The third [3,1]S level of four electrons on a many-valley donor of charge 10, by projecting the repulsion

In an isotropic effective-mass model, four electrons with spin and valley labels are bound to a fixed charge Z = 10. In the continuum and in effective hartree, H = Σᵢ(pᵢ²/2 − 10/rᵢ) + Σᵢ<ⱼ 1/rᵢⱼ. The sector [3,1]S has an orbital function of Young symmetry [3,1] (three electrons can share an orbital, but not four), L = 0 and even parity, with multiplets at E₁ ≤ E₂ ≤ …. Enclose E₃.

Bounds and ranges are rounded outwards (lower ends down, upper ends up), with the blocks' levels rounded down. The shares kept and each step's gap come from the printed numbers.

Without repulsion the orbitals lie at −50/n², and [3,1]S begins with 1s³2s at −162.5; 1s³3s at −155.556; 1s³4s at −153.125; 1s³5s at −152. So E₃ ≥ −153.125. As Z → ∞ the third level becomes 1s³4s. The hydrogenic Slater integrals of 1s³4s, in units of Z, are F⁰ = 5/8 for 1s²; F⁰ = 22513/390625, G⁰ = 22848/9765625 for 1s4s.

For a projector P on pair functions, Cauchy–Schwarz gives 1/r₁₂ ≥ P(P r₁₂ P)⁻¹P (Bazley). With a single function this replaces ⟨1/r₁₂⟩ by 1/⟨r₁₂⟩. At Z = 10 the six pairs of 1s³4s [3,1]S are:
pair | number | ⟨1/r₁₂⟩ | ⟨r₁₂⟩ | share kept
1s² [2]S | 3 | F⁰ = 6.250 | 0.2188 | 73%
1s4s [1,1]S | 2 | F⁰ − G⁰ = 0.5529 | 2.406 | 75%
1s4s [2]S | 1 | F⁰ + G⁰ = 0.5997 | 2.405 | 69%
Summed over pairs, that keeps 15.0 of a repulsion of 20.5.

Let P cover all pairs from 1s–4s, so that an electron outside this set feels no repulsion. Lower all omitted orbitals of each l to the first of them, written for instance ≥5s (Fox). This comparison Hamiltonian splits into blocks. The inner block, with all four in the set, has 45 states, starting at −143.268, −138.914 and −137.417. The others have infinitely degenerate levels. Here are the lowest few, one for each symmetry of the core, which is named by its largest component:
1s³ [3]S + ≥5s: −135.769 − 50/25 ≥ −137.769
1s² [2]S + ≥2p, ≥2p: −95.245 − 50/4 − 50/4 ≥ −120.245
The first undercuts −137.417, so E₃ ≥ −137.769.

Next we add hydrogenic shells or compact orbitals r^(l+j) exp(−20r), j = 0, 1, …, whose one-electron levels are also replaced by lower bounds. Compact (1,1) means one s and one p in all. At each step E₃ lies above the lesser of the two block columns, and below full CI in the same orbitals, all verified in interval arithmetic. Gaps are relative to 19.452, the best CI energy's rise above −153.125, and times leave out the integrals and the other moves.
step | added | states | inner block's third level | lowest other block | CI | gap | seconds | other moves tried, and their gaps
1 | 1s–4s | 45 | −137.417 | [3]S + ≥5s at −137.769 | −132.285 | 28% | 0.06 | –
2 | compact (1,1) | 130 | −134.975 | [3]S + ≥5s at −135.321 | −132.509 | 14% | 0.04 | 5s: 22%
3 | 5s | 246 | −135.018 | [3]S + ≥6s at −134.701 | −133.423 | 8.2% | 0.08 | compact (2,2,1): 9.7%
4 | compact (2,2,1) | 673 | −134.343 | [3]S + ≥6s at −134.035 | −133.594 | 3.9% | 0.1 | 6s: 8.1%
5 | compact (3,3,2,1) | 2120 | −134.127 | [3]S + ≥6s at −133.832 | −133.642 | 2.5% | 0.4 | 6s: 3.8%; 2p: 3.8%
6 | compact (5,4,3,2) | 7086 | −134.021 | [3]S + ≥6s at −133.745 | −133.663 | 1.8% | 1.2 | 6s: 2.4%; 2p: 2.5%
7 | compact (7,6,5,4,3) | 49760 | −133.915 | [3]S + ≥6s at −133.650 | −133.673 | 1.2% | 7.6 | 6s: 1.8%; 2p: 1.8%
Step 3 moves the limiting block's ≥5s to ≥6s, worth 50(1/25 − 1/36) = 0.611, and the bound, now set by the inner block, gains 0.303. Thus −133.915 ≤ E₃ ≤ −133.673, from step 7.

These diagnostics are uncertified, and use unrounded values. The last CI state's repulsion of 18.4 comes mainly from the pair symmetries below. The fourth column is the share that the projection misses in each step's own CI state. The last is how far the third inner level, whichever state that then is, falls if this symmetry's repulsion is dropped.
symmetry | pairs | repulsion | missed at steps 1–7 | fall
[2]S | 4.00 | 17.6 | 24%, 6.8%, 5.8%, 3.0%, 2.2%, 1.7%, 1.2% | 18.2
[1,1]S | 2.00 | 0.802 | 28%, 17%, 2.5%, 1.4%, 0.79%, 0.44%, 0.31% | 0.918
In all 0.21 is missed, 99% of it in [2]S pairs, against a last gap of 0.242. Traces aside, the CI state (in brackets, the inner block's) has 3.999 (3.999) s electrons, and in unscreened orbitals it includes 47% (55%) 1s³4s, 43% (33%) 1s³5s, 7.0% (7.2%) 1s³3s and 0.83% (0.83%) 1s³2s.

The [3,1]S continuum starts at the lowest [3]S level of three electrons, which a separate calculation puts in [−132.06, −132.05]. So E₃ is bound by 1.61 to 1.87. Step 7's other eigenvalues put E₁ in [−139.325, −139.086] and E₂ in [−135.256, −135.016]. With the inner block's next level in place of its third, the lower bound on E₄ first clears −133.673 at step 7, with −133.650, which proves E₄ − E₃ ≥ 0.023.

Beyond first order, Δ = E₃ + (49/32)Z² − 2.04556Z lies in [−1.246, −1.003]. Projection and CI at other charges give:
Z = 6 (1s–6s + 25 compact): E₃ in [−44.025, −43.869], Δ in [−1.174, −1.017]
Z = 18 (1s–5s + 25 compact): E₃ in [−460.810, −460.262], Δ in [−1.506, −0.957]